The scattering parameter of the finite-range potential √r (1 − r)² in two dimensions, |m| = 1, bounded by its Born series

In the continuum in two dimensions, H = −∇² + g v(r) (ħ = 1, mass ½), with v(r) = √r (1 − r)² for r < 1 and v = 0 beyond. At zero energy and |m| = 1 the radial function R approaches r − a/r. How tightly do N Born terms confine a at g = 800 and g = −36, and what changes with |m| = 2?

Bounds are rounded outwards (lower ones down, upper ones up), as is the limit on the eigenvalues x, but coefficients in formulas go to the nearest. Percentages, except shares of μ, come from the printed numbers.

Expand R/r = Σ(−g)ⁿfₙ from the free solution f₀ = 1. Later orders are bounded and solve −fₙ₊₁″ − 3fₙ₊₁′/r = v fₙ with fₙ₊₁′(1) = −2fₙ₊₁(1). Then a = m₀g − m₁g² + m₂g³ − …, with mₙ = fₙ₊₁(1).

v f₀ = √r − 2r^(3/2) + r^(5/2)
f₁ = 8/315 − 4r^(5/2)/45 + 8r^(7/2)/77 − 4r^(9/2)/117
m₀ = 8/1287 ≈ 0.006216006
v f₁ = 8√r/315 − 16r^(3/2)/315 + 8r^(5/2)/315 − 4r³/45 + 976r⁴/3465 − 1656r⁵/5005 + 1552r⁶/9009 − 4r⁷/117
f₂ = 6571/14189175 − 32r^(5/2)/14175 + 64r^(7/2)/24255 − 32r^(9/2)/36855 + 4r⁵/1575 − 61r⁶/10395 + 184r⁷/35035 − 97r⁸/45045 + 4r⁹/11583
m₁ = 37/405405 ≈ 0.00009126676
m₂ ≈ 1.453358×10⁻⁶, m₃ ≈ 2.348575×10⁻⁸, m₄ ≈ 3.806954×10⁻¹⁰, m₅ ≈ 6.175173×10⁻¹², m₆ ≈ 1.001817×10⁻¹³

These are moments of a positive measure μ on the eigenvalues x of the Birman–Schwinger kernel K = √v (−∇²)⁻¹ √v, and a = ∫ g dμ/(1 + gx). Here Tr K = 8/315 ≈ 0.025397 and Tr K² = 38/135135 ≈ 0.00028120, which exceeds each x², so 0 < x < 1/59. For g > −59, Jensen's inequality for dμ shows that (8g/1287)/(1 + 37g/2520) is below a for repulsion and above it for attraction. For x dμ it gives a ≤ 8g/1287 − (37g²/405405)/(1 + 0.0159243g). For (1 − 59x)dμ, whose mean is (m₁ − 59m₂)/(m₀ − 59m₁) ≈ 0.00663881, it gives a ≥ 0.00136652g/(1 + 0.00663881g) + 0.00484949g/(1 + g/59). With m₀m₂ − m₁² ≈ 7.0446×10⁻¹⁰, m₀m₃ − m₁m₂ ≈ 1.3344×10⁻¹¹ and m₁m₃ − m₂² ≈ 3.1218×10⁻¹⁴, the two-point Gauss rule sharpens the first formula to (8g/1287 + 0.0000264796g²)/(1 + 0.0189425g + 0.0000443143g²). Decimals are shown rounded, while these formulas, the Born sums and the bounds use unrounded ones. The tables use such rules for N moments, fixing nodes at the ends of the range as needed (Radau, Lobatto), and gaps are relative to a as found by direct integration.

At g = 800 the series diverges, its radius being below m₀/m₁ ≈ 68.11:
N | Born sum | lower | upper | gap
1 | 4.973 | 0.341 | 4.98 | 907%
2 | −53.44 | 0.390 | 0.961 | 112%
3 | 690.7 | 0.439 | 0.722 | 55%
4 | −8929 | 0.492 | 0.657 | 32%
5 | 115800 | 0.495 | 0.525 | 5.9%
6 | −1503000 | 0.5097 | 0.523 | 2.6%
7 | 1.951×10⁷ | 0.5098 | 0.51184 | 0.40%
Direct integration (uncertified) gives 0.51126, so the upper bound has 88% of the slack at N = 4. The hard sphere's a ≤ 1 beats the upper bound up to N = 1.

At g = −36 the sector has no bound state, since 36 < 59:
N | Born sum | lower | upper | gap
1 | −0.2238 | −0.575 | −0.223 | 70%
2 | −0.3421 | −0.528 | −0.474 | 11%
3 | −0.4099 | −0.5125 | −0.5009 | 2.3%
4 | −0.4493 | −0.5072 | −0.50454 | 0.53%
5 | −0.4723 | −0.50479 | −0.5046440 | 0.029%
6 | −0.4858 | −0.5046552 | −0.504648614 | 0.0013%
Direct integration (uncertified) gives −0.504648685, so the four-term sum misses by 11% and the Gauss rule by 0.022%.

With |m| = 2, R approaches r² − a/r², R/r² = Σ(−g)ⁿfₙ, f₀ = 1 and −fₙ₊₁″ − 5fₙ₊₁′/r = v fₙ with fₙ₊₁′(1) = −4fₙ₊₁(1):
v f₀ = √r − 2r^(3/2) + r^(5/2)
f₁ = 4/315 − 4r^(5/2)/65 + 8r^(7/2)/105 − 4r^(9/2)/153
m₀ = 4/3315 ≈ 0.001206637
v f₁ = 4√r/315 − 8r^(3/2)/315 + 4r^(5/2)/315 − 4r³/65 + 272r⁴/1365 − 16712r⁵/69615 + 688r⁶/5355 − 4r⁷/153
f₂ = 4481/43857450 − 16r^(5/2)/20475 + 32r^(7/2)/33075 − 16r^(9/2)/48195 + 4r⁵/2925 − 68r⁶/20475 + 16712r⁷/5360355 − 43r⁸/32130 + 4r⁹/17901
m₁ = 1/182325 ≈ 5.484711×10⁻⁶
m₂ ≈ 3.034791×10⁻⁸, m₃ ≈ 1.770982×10⁻¹⁰
Now Tr K = 4/315 ≈ 0.012698 and Tr K² = 1/23205 ≈ 0.000043094, so 0 < x < 1/152. For g > −152, 0.000578515g/(1 + 0.00233759g) + 0.000628122g/(1 + g/152) ≤ a ≤ 4g/3315 − (g²/182325)/(1 + 0.00553318g). At g = 800 that is 0.241 ≤ a ≤ 0.319, around the integrated 0.2662, a gap of 29% instead of 55%. The Gauss rule (4g/3315 + 3.23601×10⁻⁶ g²)/(1 + 0.00722730g + 7.70054×10⁻⁶ g²) gives a ≥ 0.2592. Numerically, the largest x is 1/166.9 instead of 1/61.64, and its share of μ 67% instead of 88%.